Two electrons in B₂H₂¹⁰⁺, with neighbouring nuclei 0.4 bohr apart

Nuclei of charges 1, 5, 5 and 1 are fixed in that order on a line, 0.4 bohr apart. In atomic units and in the continuum, an electron has h = −∇²/2 − Σ Zₖ/rₖ. Bound the lowest level E of H = h₁ + h₂ + 1/r₁₂.

Final and intermediate bounds are rounded outwards (lower ones down, upper ones up). Gaps come from the printed bounds.

1. The united atom. Sharing the kinetic energy and the repulsion as 1/12, 5/12, 5/12, 1/12 makes H an average of ions of charge 12. Their bare ground state has ⟨r₁₂⟩ = 35/192, so Bazley's projection gives E ≥ −144 + min(192/35, 54) = −4848/35 ≥ −138.52.

2. The two lowest levels e₁ and e₂ of h. With K = (κ² − ∇²)/2, each 1/rₖ is K/κ on e^(−κrₖ) and at most K/(2κ) on its K-orthogonal complement (Coulomb Sturmians). In K's inner product their normalized overlap is S = (1 + κd)e^(−κd) at distance d. So h's nth level is at least −κ²/2 if Σ Zₖ + λₙ ≤ 2κ, where λₙ is the nth largest eigenvalue of SₖₗZₗ.
At κ = 8.85, S is at most 0.1318 (d = 0.4), 0.0069 (d = 0.8) and 0.0003 (d = 1.2), and λ₁ is at most the largest row sum with the weights 0.15, 1, 1, 0.15:
nuclei 1 and 4: 1 + (5·0.1318 + 5·0.0069 + 0.15·0.0003)/0.15 ≤ 5.624
nuclei 2 and 3: 5 + 5.15·0.1318 + 0.15·0.0069 ≤ 5.680
As 12 + 5.680 ≤ 2·8.85, e₁ ≥ −8.85²/2 ≥ −39.17.
At κ = 8.18, S, rounded up by less than 0.001, is 0.163, 0.011 and 0.001, and by interlacing λ₂ is at most the largest absolute row sum after subtracting 0.162 from every S:
nuclei 1 and 4: 0.838 + 5·0.001 + 5·0.152 + 0.162 = 1.765
nuclei 2 and 3: 5·0.838 + 6·0.001 + 0.152 = 4.348
As 12 + 4.348 ≤ 2·8.18, e₂ ≥ −33.46. Without repulsion, E ≥ −2·39.17 = −78.34.

3. Projecting on the unknown orbital. With Δ = e₂ − e₁, the dipole sum rule limits each coordinate's variance in h's ground state to 1/(2Δ), so ⟨r₁₂⟩ ≤ √(3/Δ) for two electrons in it. Bazley's bound 2e₁ + min(√(Δ/3), Δ) rises with both levels, so their lower bounds may stand in.
E ≥ −2·39.17 + min(√(5.71/3), 5.71) ≥ −76.97.

4. A trial state. Put both electrons in (1 + s)e^(−s) at the centre of charge, with s = 7r. Its kinetic energy is (3/14)·7², its self-repulsion is (5373/12544)·7, and its potential is 7·v(s), with v = 1/s − (1/s + 19/14 + 5s/7 + s²/7)e^(−2s).
Charge 10 at distance 0.2: s = 1.4 and v ≥ 0.51048.
Charge 2 at distance 0.6: s = 4.2 and v ≥ 0.23649.
So E ≤ (3/7)·7² − 14·(10·0.51048 + 2·0.23649) + (5373/12544)·7 ≤ −54.09.

Result: −76.97 ≤ E ≤ −54.09. Relative to the trial state's total binding, 54.09, the gaps are 156% (united atom), 44.8% (no repulsion) and 42.3% (sum rule). A Gaussian basis gives e₁ ≈ −31.09 and e₂ ≈ −20.74 (uncertified), with which step 3 would give −60.32.